Ground state of 16 particles with the inverse-cube repulsion 1/r³ on an open cylinder

16 identical classical particles lie on the cylinder ρ = 1, 0 ≤ z ≤ 1 (ρ is the distance from the z axis). Each of the 120 pairs adds v = 1/r³, with r the straight-line distance. Enclose the lowest energy E₀ over all configurations.

Bounds, including the cost of any other n, are rounded outwards (lower ones down, upper ones up). Gaps come from the printed bounds.

The tangent in r² at r = 1.63 gives v ≥ 0.57726 − 0.13037r² (rounded outwards). All points lie in a ball of squared radius 1.25, so Σ_pairs r² ≤ 320, and E₀ ≥ 27.5. A regular 16-gon at ρ = 1 has the distances 0.39, 0.765, 1.111, 1.414, 1.663, 1.848, 1.962, 2. Unrounded, they give v = 16.83, 2.230, 0.7289, 0.3536, 0.2175, 0.1585, 0.1325, 0.1250, so E₀ ≤ 332.

The best of 600 numerical descents (point group D8d), with its particles grouped by place on the meridian, and with distances and energies from the unrounded positions:
particles | ρ | z | azimuths φ (°) | nearest r | Σv within
8 | 1 | 0 | 0 45 90 135 180 225 270 315 | 0.765 | 22.4401
8 | 1 | 1 | 22 67 112 157 202 247 292 337 | 0.765 | 22.4401
Pairs between rows add 21.4147. The total, verified and rounded up, gives E₀ ≤ 66.2949.

Let K(x, x′) = Σ_m K_m(s, s′) cos m(φ − φ′), s being the place on the meridian. If each K_m is a positive semidefinite form in a few functions of s, then Σ_ij K, with i = j included, is a sum of squares. Subtracting it and sharing the one-body terms among the pairs gives E₀ ≥ 120 min [v − 2K(x, x′) + W(x) + W(x′)] with W = −K(x, x)/15. With functions adapted to the trial configuration above, a semidefinite program picks K at sampled positions, and the minimum is then bounded rigorously on small cells that cover all positions. Its dual, the relaxed optimum, is a pair distribution that no configuration need have. The table gives its (uncertified) particle count and mean z in zones cut midway between the rows above. Gaps are relative to 16a|v′(a)| = 107, with a = 0.765 the median nearest distance.
functions for m = 0, 1, … | relaxed optimum | lower bound | gap | seconds
3 2 1 1 | 8.01 at ≈0, 7.99 at 1 | 42.4 | 22% | 4.3
4 2 2 2 2 | 8.01 at 0.02, 7.99 at 0.98 | 58.86 | 6.9% | 3.6
5 3 3 3 3 2 2 1 | 8 at 0.01, 8 at 0.99 | 66.148 | 0.14% | 4.9
6 5 5 5 4 4 4 3 3 2 1 | 8 at ≈0, 8 at 1 | 66.2865 | 0.0079% | 4.1

A harmonic costs nothing on a thin ring where its own sum vanishes. On the trial's first row of 8, the unrounded angles give Σ_ij cos m(φ − φ′) = 0, 0, 0, 0, 0, 0, 0, 64, 0, 0 for m = 1 to 10. Most of the best kernel's gap of 0.0084 is lost in passing from sampled positions to whole cells.

The number n of particles with z < 0.5 is 8 in the trial and 8 in the best kernel's relaxed optimum. Once n is fixed, pairs with two, one or no particles there can have separate minima. For n = 8 a new kernel gives 28 × 0.561482 + 64 × 0.5501649 + 28 × 0.5481297 ≥ 66.2796. One more kernel is made for n = 0 to 7 together and one for n = 9 to 16 together (16 s in all), and each n takes the best bound from any kernel, the earlier ones included:
n | E, at least
0 to 5 | 74.7374
6 | 72.0895
7 | 68.9256
8 | 66.2865
9 | 68.8153
10 | 72.0030
11 to 16 | 74.6788
Every ground state thus has n = 8, and any other n costs at least 2.5 more. In all, 66.2865 ≤ E₀ ≤ 66.2949, a gap of 0.0079% against the tangent's 36%.